Matching powers in a factorization for a decic potential on the half-line

(a) A particle on the half-line x > 0, with ψ(0) = 0, has H = −d²/dx² + V with V = x¹⁰/4 + x⁸ − x⁶ − 7x⁴ − x² (ħ²/2m = 1). E₀ is its lowest energy. Choose the factorization so as to cancel as much of V as possible. Does it give E₀ exactly?
(b) As in (a), with V = 9x¹⁰/4 + 3x⁸ − 5x⁶ − 14x⁴ − x².

Bounds are rounded outwards (lower ones down, upper ones up). Gaps and percentages come from the rounded numbers as printed.

(a) Writing ψ = xf(x) makes f a radial function in 3 dimensions, with ∇²f = f″ + 2f′/x and weight x².

For real W(x), integrating ‖f′ + Wf‖² by parts gives H = A†A + U, with A = d/dx + W and U = V + div W − W², where div W = W′ + 2W/x (it is enough to treat f that vanish near x = 0). As A†A ≥ 0, E₀ ≥ inf U, and a number lies under U if the difference can be written with no negative term. Take W = ax⁵ + bx³ + kx, and cancel the coefficients in U of
  x¹⁰: 1/4 − a² = 0, take a = 1/2
  x⁸: 1 − 2ab = 1 − b = 0, so b = 1
  x⁶: −2ak − b² − 1 = −k − 2 = 0, so k = −2

With W = x⁵/2 + x³ − 2x,
  div W = 7x⁴/2 + 5x² − 6 and W² = x¹⁰/4 + x⁸ − x⁶ − 4x⁴ + 4x²
  U = x⁴/2 − 6
  U + 6 = x⁴/2 ≥ 0
so E₀ ≥ −6, though not with equality, as U isn't constant.

It pays to cancel less. For W = 5x⁴/3 − 11x²/6,
  div W = 10x³ − 22x/3 and W² = 25x⁸/9 − 55x⁶/9 + 121x⁴/36
  U = x¹⁰/4 − 16x⁸/9 + 46x⁶/9 − 373x⁴/36 + 10x³ − x² − 22x/3
  U + 43/8 = x(x − 1)²[(169/152)(x − 38/39)² + x³(x − 3/2)²(x²/4 + 5x/4 + 311/144) + (10/9)x²(x − 7/4)² + 11x³/192 + 11x²/114] + (59/18)(x − 151/118)² + 4/531 ≥ 0
so E₀ ≥ −43/8 > −5.4.

Upper bound. The mean energy of any trial state is at least E₀. The state f = e^(−ax²/2) has ⟨xⁿ⁺²⟩/⟨xⁿ⟩ = (n + 3)/(2a), and kinetic energy 3a/2. So ⟨H⟩ = 3a/2 + 10395/(128a⁵) + 945/(16a⁴) − 105/(8a³) − 105/(4a²) − 3/(2a), which has a minimum near a = 2.18, and a = 3 gives E₀ ≤ 9/2 + 385/1152 + 35/48 − 35/72 − 35/12 − 1/2 = 1913/1152 < 1.7.

A more flexible state does better. Take f = (1 + 18x²)φ with φ = e^(−3x²/2), so that f′/φ = 33x − 54x³. Averaging over the normalized φ², ⟨xⁿ⁺²⟩/⟨xⁿ⟩ = (n + 3)/6, so ⟨x²⟩ = 1/2, ⟨x⁴⟩ = 5/12, ⟨x⁶⟩ = 35/72, ⟨x⁸⟩ = 35/48, ⟨x¹⁰⟩ = 385/288, ⟨x¹²⟩ = 5005/1728 and ⟨x¹⁴⟩ = 25025/3456. Then
  norm = ⟨324x⁴ + 36x² + 1⟩ = 135 + 18 + 1 = 154
  kinetic = ⟨2916x⁶ − 3564x⁴ + 1089x²⟩ = 2835/2 − 1485 + 1089/2 = 477
  potential = ⟨81x¹⁴ + 333x¹² − 1151x¹⁰/4 − 2303x⁸ − 577x⁶ − 43x⁴ − x²⟩ = 75075/128 + 185185/192 − 443135/1152 − 80605/48 − 20195/72 − 215/12 − 1/2 = −467603/576
and E₀ ≤ (477 − 467603/576)/154 < −2.1.

So −5.4 ≤ E₀ ≤ −2.1, a gap of 32% of the zero-point energy (10.2). Numerically (uncertified) E₀ ≈ −4.91. On the same scale the lower bounds −6.0 and −5.4 miss it by 11% and 4.8%, and the upper bounds 1.7 and −2.1 by 65% and 28%.

(b) Take W = ax⁵ + bx³ + kx, and cancel the coefficients in U of
  x¹⁰: 9/4 − a² = 0, take a = 3/2
  x⁸: 3 − 2ab = 3 − 3b = 0, so b = 1
  x⁶: −2ak − b² − 5 = −3k − 6 = 0, so k = −2

With W = 3x⁵/2 + x³ − 2x,
  div W = 21x⁴/2 + 5x² − 6 and W² = 9x¹⁰/4 + 3x⁸ − 5x⁶ − 4x⁴ + 4x²
  U = x⁴/2 − 6
  U + 6 = x⁴/2 ≥ 0
so E₀ ≥ −6, though not with equality, as U isn't constant.

Upper bound. The state f = e^(−ax²/2) has ⟨xⁿ⁺²⟩/⟨xⁿ⟩ = (n + 3)/(2a), and kinetic energy 3a/2. So ⟨H⟩ = 3a/2 + 93555/(128a⁵) + 2835/(16a⁴) − 525/(8a³) − 105/(2a²) − 3/(2a), which has a minimum near a = 2.99, and a = 3 gives E₀ ≤ 9/2 + 385/128 + 35/16 − 175/72 − 35/6 − 1/2 = 1073/1152 < 1.0.

A more flexible state does better. Take f = (1 + 18x²)φ with φ = e^(−9x²/4), so that f′/φ = 63x/2 − 81x³. Averaging over the normalized φ², ⟨xⁿ⁺²⟩/⟨xⁿ⟩ = (n + 3)/9, so ⟨x²⟩ = 1/3, ⟨x⁴⟩ = 5/27, ⟨x⁶⟩ = 35/243, ⟨x⁸⟩ = 35/243, ⟨x¹⁰⟩ = 385/2187, ⟨x¹²⟩ = 5005/19683 and ⟨x¹⁴⟩ = 25025/59049. Then
  norm = ⟨324x⁴ + 36x² + 1⟩ = 60 + 12 + 1 = 73
  kinetic = ⟨6561x⁶ − 5103x⁴ + 3969x²/4⟩ = 945 − 945 + 1323/4 = 1323/4
  potential = ⟨729x¹⁴ + 1053x¹² − 6039x¹⁰/4 − 4713x⁸ − 833x⁶ − 50x⁴ − x²⟩ = 25025/81 + 65065/243 − 258335/972 − 54985/81 − 29155/243 − 250/27 − 1/3 = −483539/972
and E₀ ≤ (1323/4 − 483539/972)/73 < −2.2.

So −6.0 ≤ E₀ ≤ −2.2, a gap of 28% of the zero-point energy (13.7). Numerically (uncertified) E₀ ≈ −5.42. On the same scale the lower bound misses it by 4.2%, and the upper bounds 1.0 and −2.2 by 47% and 24%.